Seven spin-½ electrons on Haldane's sphere at 2l = 6 with Coulomb repulsion in the n = 1 level, total spin 5/2

N = 7 spin-½ electrons share the 7 orbitals of one Landau level on a sphere, a finite shell with l = 3. That is the value 2l = N − 1 of the ferromagnetic ν = 1 state. With n_m the number of pairs of angular momentum 2l − m (spin triplets for odd m, singlets otherwise), and Haldane's pseudopotentials V_m as coefficients,
H = 0.9121 n₀ + 0.6561 n₁ + 0.7959 n₂ + 0.5737 n₃ + 0.5044 n₄ + 0.4716 n₅ + 0.4577 n₆.
These are the rounded values for 1/r (in units of e²/εℓ) in the n = 1 Landau level, with r the chord in magnetic lengths ℓ and radius √2. There is no neutralizing background. Bound the lowest energy E with total spin S = 5/2.

After allowing for any numerical error, bounds are rounded outwards (lower ones down, upper ones up), and the certificate's constant down. Gaps come from the printed numbers, and the shares of the excess are rounded to sum to 100%.

The 7 numbers n_m ≥ 0 sum to 21, of which S(S + 1)/2 + 3N(N − 2)/8 = 35/2 are triplets. Spread evenly over the pair states they give 13.2898, the mean energy of all 48 states with S = S_z = 5/2. The best S = 5/2 vector in 7 occupation states (20 ms) gives E ≤ 13.0053. Gaps to the upper bound are given as shares of the 0.2845 gained below that mean.

Minimizing ⟨H⟩ over mean n_m, under conditions that every state obeys, bounds E from below. The rank-k density multipole has the square G_k = 7 + 2 Σ R_k(m) n_m ≥ 0, where the 6j symbol in R_k(m) = 7(−1)^m{3 3 6−m; 3 3 k} makes it a polynomial in x = (6 − m)(7 − m)/24 − 1: R₁ = x, R₂ = (24 x² + x − 8)/15. The spin density gives G′_k = 21 + 2 (Σ_triplet − 3 Σ_singlet) R_k n_m ≥ 0.
With G₁ alone, the minimum 12.3918 has n₁ = 13.75, n₅ = 3.75 and n₆ = 3.5, where R₁ ≈ 0.250, −0.917, −1.000 and G₁ = 0.
With G₁, …, G₃ alone, the minimum 12.5858 has n₁ = 34/3, n₃ = 14/3, n₄ = 3.5 and n₅ = 1.5, where R₃ ≈ −0.500, 0.500, 0.167, −0.500 and G₁ = G₃ = 0.
With G₁, …, G₄ alone, the minimum 12.6355 has n₁ ≈ 11.05, n₃ ≈ 6.32, n₄ ≈ 2.08, n₅ ≈ 0.133 and n₆ = 112/79, where R₄ ≈ −0.258, −0.167, −0.500, 0.167, 1.000 and G₁ = G₃ = G₄ = 0.
With G₁, …, G₅ alone, the minimum 12.6990 has n₀ = 11/24, n₁ = 253/24, n₃ = 35/6, n₄ = 49/24, n₅ = 9/8 and n₆ = 1, where R₅ ≈ 0.008, −0.068, −0.500, 0.417, 0.250, −1.000 and G₁ = G₃ = G₄ = G₅ = 0.
Each row gives the bound, and the multipole that its minimum violates most (relative to its constant term), both from unrounded n_m.
conditions | E ≥ | gap | worst multipole | time
G_k, k ≤ 1 | 12.3918 | 216% | G₃ = −18 | <1 ms
G_k, k ≤ 2 | 12.3918 | 216% | G₃ = −18 | <1 ms
G_k, k ≤ 3 | 12.5858 | 147% | G₄ = −3.4 | <1 ms
G_k, k ≤ 4 | 12.6355 | 130% | G₅ = −1.9 | <1 ms
G_k, k ≤ 5 | 12.6990 | 108% | all ≥ 0 | <1 ms
all G_k, G′_k | 12.6990 | 108% | all ≥ 0 | 1 ms
Onsager's choice, subtracting the potential's own multipole expansion, gives 12.6465 (gap 126%).

A rounded certificate for the full linear program subtracts
0.1168 G₁ + 0.054 G₃ + 0.0781 G₄ + 0.0341 G₅ − 0.0147 (triplets − 35/2)
from H, leaving the constant −2.238250 and pair energies ≥ 0.711283. So E ≥ 21·0.711283 − 2.238250 ≥ 12.6986. The best trial state's excess of 0.3067 over that sits, by unrounded values, in G₄ (42%), G₅ (28%), G₃ (18%), G₁ (6%) and n₂ (6%). The unrounded certificate, which isn't printed, proves the stronger 12.6990.

For cubic O, O†O + OO† has no three-body part, so it constrains the n_m too. Its positivity for O = a†a†a† (T1: 13 blocks up to 2×2, 20 ms) gives 12.8794 (gap 44%). Adding O = a†a†a (T2: 19 blocks up to 7×7, 50 ms) gives 12.9052 (gap 35%). In all, 12.9052 ≤ E ≤ 13.0053, with the lower bound from the run with T2, whose own certificate isn't printed.

The mean n_m at each optimum, and the structure factor from all the unrounded n_m (uncertified):
m | x | spread evenly | linear program | + T1, T2 | best trial
0 | 0.75 | 1.63 | 0.46 | 0.52 | 0.46
1 | 0.25 | 9.17 | 10.54 | 9.90 | 9.82
2 | −0.17 | 1.13 | 0 | 1.00 | 1.50
3 | −0.50 | 5.83 | 5.83 | 5.61 | 5.50
4 | −0.75 | 0.63 | 2.04 | 1.63 | 1.25
5 | −0.92 | 2.50 | 1.13 | 1.99 | 2.18
6 | −1.00 | 0.13 | 1.00 | 0.35 | 0.29
G_k/7 for k = 1, …, 6, linear program: 0, 0.23, 0, 0, 0, 0.99.
+ T1, T2: 0.00, 0.15, 0.15, 0.11, 0.32, 0.59.
Best trial: 0.02, 0.07, 0.14, 0.24, 0.36, 0.50.

The same conditions, spin by spin:
S | E ≥ | E ≤
1/2 | 13.1994 | 13.3965
3/2 | 13.0891 | 13.2117
5/2 | 12.9052 | 13.0053
7/2 | 12.6477 | 12.6479
So the ground state has S = 7/2.